Density-matrix conditions for a seven-site cluster with 10 bonds in the attractive Hubbard model

The seven sites have one orbital each, and the 10 bonds are 1–2–3–4–5–6, 1–7, 3–5, 3–6, 3–7 and 4–6. The Hamiltonian is H = −t Σ hᵢⱼ + U Σ nᵢ↑nᵢ↓, where hᵢⱼ = Σσ (c†ᵢσ cⱼσ + h.c.) hops along a bond. Here t = 1 and U = −4, so energies are in units of t.

We bound E₀, the lowest energy of this finite lattice model with five electrons and any spin, by minimizing ⟨H⟩ under conditions that every two-electron density matrix obeys. The dual solutions are verified in interval arithmetic.

Bounds are rounded outwards (lower ones down, upper ones up, after a tiny safety margin that can shift even round values). Gaps, gains and their percentages come from the printed numbers, and those marked ≤ are rounded up.

The one-electron levels are −3.223, −1.543, 0, 0.543, 1 (twice) and 2.223, so five free electrons leave an open shell, with one in the orbital at 0. The best determinant found gives E₀ ≤ −13.379 and a Lanczos vector of spin 1/2 over 735 determinants gives E₀ ≤ −14.035, a correlation energy of 0.656.

Averaged over spin rotations and the 12 permutations of the sites that preserve H, the one- and two-electron density matrices have 159 distinct entries, which fix ⟨H⟩ and are tied by ⟨Σnᵢ⟩ = 5 and ⟨c†c(Σnᵢ − 5)⟩ = 0. Condition D asks for ⟨A†A⟩ ≥ 0 for every combination A of products cc, which gives blocks of 28 singlet and 21 triplet pairs. Alone, it lets all 10 electron pairs take the ground state of two electrons with the one-body terms divided by 4. That energy is at least −4.2574 for a singlet and −1.1914 for a triplet, so E₀ ≥ 10×(−4.2574) = −42.5740. This puts 2.76 electrons in one orbital.

Q does the same for c†c†, and G for c†c less a constant, with 49 charge and 49 spin operators. T1 and T2 ask for ⟨A†A + AA†⟩ ≥ 0 with A made of ccc or of c†cc, in which three-electron terms cancel; T2 has 343 spin-½ and 147 spin-3/2 operators. Symmetry splits the blocks further.

conditions | largest block | seconds | E₀ ≥ | gap/correlation energy
DQ | 17 | 0.04 | −41.656 | 4211%
DG | 27 | 0.06 | −15.321 | 196%
DQG | 27 | 0.1 | −15.273 | 189%
DQG + T1 | 50 | 0.2 | −15.086 | 160%
DQG + T2 terms within a bond | 38 | 0.2 | −15.272 | 189%
DQG + T2 terms on any two sites | 71 | 0.3 | −15.185 | 175%
DQG + T1 + T2 | 155 | 1.5 | −14.981 | 144%
DQG at Sᶻ = ½, without the spin average | 53 | 0.5 | −14.211 | 27%

The optima found violate the missing conditions by these lowest eigenvalues, for A with a unit vector of coefficients over distinct products of spin orbitals.

optimum | Q (singlet, triplet) | G (charge, spin) | T1 (spin ½, 3/2) | T2 (spin ½, 3/2)
D | −0.86, −0.86 | −2.4, −4.1 | −1.2, −1.2 | −4.1, −4.1
DQ | imposed | −1.3, −1.8 | −0.39, −0.37 | −1.8, −1.8
DG | −0.080, −0.013 | imposed | −0.087, −0.089 | −0.12, −0.070
DQG | imposed | imposed | −0.081, −0.082 | −0.055, −0.033
DQG + T1 | imposed | imposed | imposed | −0.035, −0.021

A most violated T2 operator at the DQG optimum has 5%, 78% and 17% of its weight on one, two and three sites. Of the 0.292 that T1 and T2 gain together, T1 alone brings 64% and T2 within bonds 0.3%. Taking one block out of DQG lowers its unrounded bound by 25.994 for G's spin block, 0.045 for Q's singlets, 0.038 for D's singlets, 0.038 for G's charge block and 0.013 for D's triplets, and by under 0.001 for Q's triplets. Some of the uncertified optimal moments compare with the symmetry-averaged trial state's as follows.

moment | DQ | DQG | all five | trial state
⟨n₁⟩ | 0.647 | 0.830 | 0.752 | 0.680
⟨n₂⟩ | 0.702 | 0.967 | 0.877 | 1.069
⟨n₃⟩ | 0.743 | 0.651 | 0.712 | 0.628
⟨n₄⟩ | 0.735 | 0.528 | 0.594 | 0.518
⟨n₁↑n₁↓⟩ | 1.280 | 0.333 | 0.297 | 0.182
⟨n₂↑n₂↓⟩ | 1.387 | 0.421 | 0.377 | 0.326
⟨n₃↑n₃↓⟩ | 1.431 | 0.207 | 0.229 | 0.155
⟨n₄↑n₄↓⟩ | 1.433 | 0.153 | 0.195 | 0.132
⟨h₁₂⟩ | 0.188 | 0.895 | 0.825 | 1.034
⟨h₂₃⟩ | 0.197 | 0.553 | 0.583 | 0.599
⟨h₃₄⟩ | 0.298 | 0.780 | 0.736 | 0.808
⟨h₄₅⟩ | 0.286 | 0.891 | 0.833 | 0.934
⟨S₁·S₂⟩ | −0.010 | −0.053 | −0.050 | −0.042
⟨S₂·S₃⟩ | −0.012 | −0.022 | −0.026 | −0.023
⟨S₃·S₄⟩ | −0.020 | −0.043 | −0.043 | −0.049
⟨S₄·S₅⟩ | −0.018 | −0.057 | −0.051 | −0.063
natural occupation 2 | 0.813 | 1.686 | 1.556 | 1.821
natural occupation 3 | 0.742 | 0.896 | 0.779 | 1.000
natural occupation 4 | 0.622 | 0.318 | 0.341 | 0.125

As the electron number N varies, the first three rungs give these lower bounds.

N | best determinant | trial spin | E₀ ≤ | DQ | DG | DQG | last gap/correlation energy
2 | −7.35080 | 0 | −7.75611 | −7.75612 | −7.75612 | −7.75612 | ≤0.01%
3 | −9.169 | 1/2 | −9.636 | −14.864 | −10.052 | −10.052 | 89%
4 | −12.291 | 0 | −13.120 | −26.154 | −13.195 | −13.178 | 7.0%
5 | −13.379 | 1/2 | −14.035 | −41.656 | −15.321 | −15.273 | 189%
6 | −16.591 | 0 | −17.260 | −61.072 | −17.498 | −17.385 | 19%
7 | −17.277 | 1/2 | −17.973 | −84.001 | −19.250 | −19.034 | 152%